Quantum free energy of a triple well at T = 2

With ħ and Boltzmann's constant 1, H = p²/2 + V on the whole line, and V = (1/4)x⁶ − (3/4)x⁴ + (9/16)x². Bound F = −T ln Z, where Z = tr e^(−H/T).

Bounds are rounded outwards (lower ones down, upper ones up), and the gaps between them come from the printed numbers, unless stated otherwise.

Take a Gaussian state centred at 0 with variances 3/5 in x and 2 in p. By Wick, ⟨x⁶⟩ = 81/25, ⟨x⁴⟩ = 27/25 and ⟨x²⟩ = 3/5, so ⟨H⟩ = 1 + 81/100 − 81/100 + 27/80 = 107/80. The variances' product is (n + ½)² = 6/5, and that Bose occupation n gives the entropy S = (n + 1)ln(n + 1) − n ln n ≈ 1.0540. Any state has ⟨H⟩ − TS ≥ F (Gibbs–Bogoliubov), so F ≤ −0.7705.

Oscillator states |n⟩ of frequency 5/3 have ⟨H⟩ = (27/200)n³ − (81/400)n² + (1243/1200)n + 581/1200, whose lowest values are 0.484, 1.453, 2.826, 5.414, 10.028. By Peierls's inequality their Boltzmann factors sum to at most Z, so all those with n ≤ 39 together give F ≤ −0.9220.

From below, V = (9/16)x² − 1 + P with P = ((1/4)x² + 1/4)(x² − 2)² ≥ 0. Dropping P lowers every level, and leaves a harmonic well with floor −1 and ω² = 9/8. The floor plus T ln(2 sinh(ω/2T)), about −1.00000 − 1.24513, gives F ≥ −2.2452.

Golden–Thompson, tr e^(A+B) ≤ tr e^A e^B, puts F above its classical value: Z ≤ √(T/2π) ∫e^(−V/T). The first factor is 0.56419, and interval arithmetic puts the integral at most 3.3178, so F ≥ −1.2539. Keeping ω²x²/2 with the kinetic energy, for ω = 3/2, Mehler's kernel gives Z ≤ √(ω/(2π sinh(ω/T))) ∫exp((κx² − V)/T) with κ = ω²/2 − Tω tanh(ω/2T) ≈ 0.04993. The first factor is 0.53881, and with κ unrounded the integral is at most 3.4029, so F ≥ −1.2125.

Jensen's inequality for paths about their centroid (Feynman–Hibbs) smears V with variance 1/(12T) = 1/24 into (1/4)x⁶ − (19/32)x⁴ + (101/256)x² + 365/18432. The same formula then bounds Z from below, with an integral of at least 3.11438, so F ≤ −1.1273. Binding paths to their centroid with frequency ω = 2 (Feynman–Kleinert) cuts the variance to v = (T/ω²)(u coth u − 1) ≈ 0.0409884, where u = ω/2T, and adds T ln(sinh u/u) − ω²v/2 ≈ 0.000673. The potential is then about 0.25x⁶ − 0.5963x⁴ + 0.3970x² + 0.02021. Unrounded, it gives an integral of at least 3.1164, so F ≤ −1.1286.

Another split, picked for its gap in a larger basis, is V = (105/16)x² − 20 + P with P = ((1/4)x² + 5/4)(x² − 4)². Now keep P, and let Π project on the harmonic well's lowest states. The levels of ΠHΠ bound F from above. Replacing P by the smaller PΠ(ΠPΠ)⁻¹ΠP (Bazley–Fox) bounds it from below, and changes only finitely many harmonic levels, so the rest sum exactly. Gaps are relative to the estimated mean energy above V's minimum, Δ ≈ 1.39.
states | F ≥ | F ≤ | gap/Δ | time
2 | −11.374 | 0.284 | 839% | <0.01 s
4 | −4.865 | −0.486 | 315% | <0.01 s
6 | −1.560 | −0.919 | 46% | 0.01 s
8 | −1.156 | −1.102 | 3.9% | <0.01 s
12 | −1.1353 | −1.1322 | 0.22% | <0.01 s
16 | −1.13455 | −1.13437 | 0.013% | <0.01 s
24 | −1.1345078 | −1.1345069 | 6.5×10⁻⁵% | <0.01 s
With 8 states the first levels lie in [0.362, 0.369], [1.265, 1.271], [2.64, 2.77], [4.62, 4.71], [6.56, 7.66]. With the first split, 12 states would leave an unrounded gap of 5.7% of Δ. That split's harmonic bound beats the first row's lower bound.

These are the bounds on F over a range of temperatures, with each simple method's parameters chosen anew.
T | harmonic: F ≥ | classical: F ≥ | Mehler: F ≥ | 24 states | Gaussian: F ≤ | Peierls: F ≤ | Hibbs: F ≤ | Kleinert: F ≤
8 | −15.351 | −11.873 | −11.846 | [−11.796, −11.792] | −10.461 | −11.152 | −11.793 | −11.793
4 | −6.069 | −4.221 | −4.186 | [−4.124, −4.123] | −3.411 | −3.761 | −4.120 | −4.121
2 | −2.246 | −1.254 | −1.213 | [−1.135, −1.134] | −0.770 | −0.922 | −1.127 | −1.128
1 | −0.730 | −0.194 | −0.147 | [−0.054, −0.053] | 0.125 | 0.072 | −0.034 | −0.039
1/2 | −0.169 | 0.129 | 0.181 | [0.284, 0.285] | 0.371 | 0.363 | 0.324 | 0.312